Temple and Schur bounds for Mn₄ as a centred triangle

Site 1 is Mn⁴⁺ (s = 3/2); sites 2, 3, 4 are Mn³⁺ (s = 2). H = Σ J Sᵢ·Sⱼ over 6 bonds (model values, cm⁻¹):
J = 60 on 1–2, 1–3
J = 50 on 1–4
J = 11 on 2–4
J = 10 on 2–3
J = 8 on 3–4
Bound E(S), the lowest energy of total spin S, and find the ground state's spin.

Bounds are rounded outwards (lower ones down, upper ones up), and the squared elements w and the terms of Schur's sum are rounded up. Errors and differences come from the printed numbers.

With S(…) summing spins, H is H₀ = 8 S₃·S₄ + 10 S₂·S(3,4) + 60 S₁·S(2,3,4) plus V = −10 S₁·S₄ + S₂·S₄. If S(3,4) and S(2,3,4) have spins a and b, H₀ has Kambe's levels ε = −a(a+1) − 25 b(b+1) + 30 S(S+1) − 190.5. Piece by piece,
  −10 S₁·S₄ ≥ −10×(3/2)×2 = −30
  S₂·S₄ ≥ −2×(2 + 1) = −6
So V ≥ −30 − 6 = −36.

By Weyl, a sector's nth level is at least its nth ε − 36; ρ is this bound for n = 2. Its first Kambe state has ⟨H⟩ = η ≥ E, where each bond of V adds J × projection factors × the dot product of the groups it joins. V's squared elements w to other states follow from 6j symbols, and only nonzero ones are listed. Temple gives E ≥ η − Σw/(ρ − η) if η < ρ. The Schur complement gives E ≥ L if L < ρ and Σ w/(ε − 36 − L) ≤ η − L.

S = 9/2, 10 multiplets: (a, b) = (4, 6) at ε = −518, (4, 5) at −218, (3, 5) at −210, (4, 4) at 32, …
  η = −518 − 10×(1/3)×(−21/2) + 1×(1/2)×8 = −479, and ρ = −254.
  To (4, 5) at −218: w = 10²×39/88 < 44.32
  To (3, 5) at −210: w = 10²×117/88 < 133
  Temple: E ≥ −479 − 177.32/225 ≥ −479.789.
  Schur: L = −479.766 works, as 44.32/225.766 + 133/233.766 ≤ 0.1964 + 0.569 = 0.7654 ≤ 0.766.

S = 7/2, 14 multiplets: (a, b) = (4, 5) at ε = −488, (3, 5) at −480, (4, 4) at −238, (3, 4) at −230, …
  η = −488 − 10×(11/30)×(−9) + 1×(1/2)×2 = −454, and ρ = −516.
  To (3, 5) at −480: w = (−3×10 − 10×1)²×3/100 = 48
  To (4, 4) at −238: w = 10²×147/200 = 73.5
  To (3, 4) at −230: w = 10²×231/200 = 115.5
  Temple fails, as η ≥ ρ.
  Schur: L = −516.775 works, as 48/0.775 + 73.5/242.775 + 115.5/250.775 ≤ 61.9355 + 0.3028 + 0.4606 = 62.6989 ≤ 62.775.

S = 5/2, 15 multiplets: (a, b) = (4, 4) at ε = −448, (3, 4) at −440, (2, 4) at −434, (4, 3) at −248, …
  η = −448 − 10×(17/40)×(−15/2) + 1×(1/2)×(−3) = −417.625, and ρ = −476.
  To (3, 4) at −440: w = (−3×10 − 8×1)²×99/1792 < 79.78
  To (4, 3) at −248: w = 10²×1485/1792 < 82.87
  To (3, 3) at −240: w = 10²×12375/12544 < 98.66
  Temple fails, as η ≥ ρ.
  Schur: L = −477.357 works, as 79.78/1.357 + 82.87/193.357 + 98.66/201.357 ≤ 58.7915 + 0.4286 + 0.49 = 59.7101 ≤ 59.732.

Diagonalization certifies −479.63403 ≤ E(9/2) ≤ −479.63402. Errors from that upper end, relative to η − E ≈ −479 + 479.63402 = 0.63402, with Schur and Ritz keeping the lowest Kambe states exactly:
  Weyl: ≥ −554 (11729%)
  Temple: ≥ −479.789 (24%)
  1 state: ≥ −479.766 (21%), ≤ −479 (100%)
  2 states: ≥ −479.739 (17%), ≤ −479.159 (75%)
  3 states: ≥ −479.63418 (0.025%), ≤ −479.6319 (0.33%)
  5 states: ≥ −479.63412 (0.016%), ≤ −479.6328 (0.19%)
With the true second level, about −203.9, in place of ρ, Temple's formula would give −479 − 177.32/275.1 ≈ −479.645, an error of 1.7%.

For other spins Weyl gives E(3/2) ≥ −434 from (4, 3), E(1/2) ≥ −374 from (4, 2), E(11/2) ≥ −224 from (4, 6), and no less for the rest. That leaves S = 7/2 and 9/2 open. With every sector diagonalized, E(9/2) ≤ −479.63402 and any other spin has E ≥ −460.3795, so 9/2 is lowest, by at least 19.25452 cm⁻¹.